Making a bootstrap see the offset charge of a Cooper-pair box with Josephson energy −6 cos φ − cos 2φ

An island has H = 4(n − g)² + V in units of e²/2C, with V = −6 cos φ − cos 2φ and offset charge g = 0.5. The phase has period 2π, and n = −i d/dφ counts Cooper pairs, with no cut-off. Bound the ground energy E₀.

Bounds, including those on ε and the shift, are rounded outwards (lower ones down, upper ones up). Gaps and percentages come from the printed numbers.

The charging energy is 4n² − 4n + 1. With u = exp(iφ), n − g has the same commutators as n, so squares alone can't prove more than the ground energy at g = 0. But charges are integers, which makes P = n(n − 1) nonnegative.

The bound that ignores the offset is min ε, where ε is the local energy of any exp F at g = 0. Take
  F = 1.07 cos φ − 0.03 cos 2φ
  ∂F = −1.07 sin φ + 0.06 sin 2φ
  ε = −2.297 − 1.4632 cos φ + 0.8098 cos 2φ − 0.2568 cos 3φ + 0.0072 cos 4φ
A sum of squares proves ε ≥ −3.21, so E₀ ≥ −3.21. On the charge states −1, 0, 1, 2,
  H = [9, −3, −0.5, 0; −3, 1, −3, −0.5; −0.5, −3, 1, −3; 0, −0.5, −3, 9],
and the vector (0.29, 1, 1, 0.29) gives E₀ ≤ −3.019.

Level L imposes ⟨O†O⟩ ≥ 0 on products of up to L of V's exponentials, or up to L − 1 and one charge, and ⟨O†PO⟩ ≥ 0 on products of up to L − 1. The duals are checked exactly. The gap is the distance to the best upper bound, relative to the shift E₀(g) − E₀(0) ≈ 0.0394.

L | free moments | lower bound without P | with P | gap | seconds
1 | 8 | −3.197 | −3.197 | 2.9 | 0.02
2 | 20 | −3.12602 | −3.08460 | 0.014 | 0.03
3 | 32 | −3.123502 | −3.08405337 | 4.3×10⁻⁶ | 0.08

A trial state with |n| ≤ 30 gives E₀ ≤ −3.08405320. At g = 0, the last bound without P and a similar trial state put E₀(0) in [−3.123502, −3.12343513], so the shift lies in [0.0393817, 0.0394488]. At level 2 the heaviest term with P is about 1.3 O†PO, with O ≈ 1 − 0.3u − 0.3u⁻¹ + 0.1u² + 0.1u⁻², rounded to tenths and without any smaller terms.

kept at level 2 (selected cases) | lower bound | part of the full gain
no P | −3.12602 | 0%
only ⟨P⟩ ≥ 0 | −3.12602 | 0%
everything | −3.08460 | 100%

The last optimum without P has ⟨n⟩ = g and ⟨n(n − 1)⟩ = 0.14, so ⟨P⟩ ≥ 0 by itself doesn't exclude it.

As the offset varies:

g | E₀, from level 2 and a trial state
0.1 | [−3.1245, −3.1197]
0.2 | [−3.1147, −3.1100]
0.3 | [−3.1001, −3.0978]
0.4 | [−3.08877, −3.08788]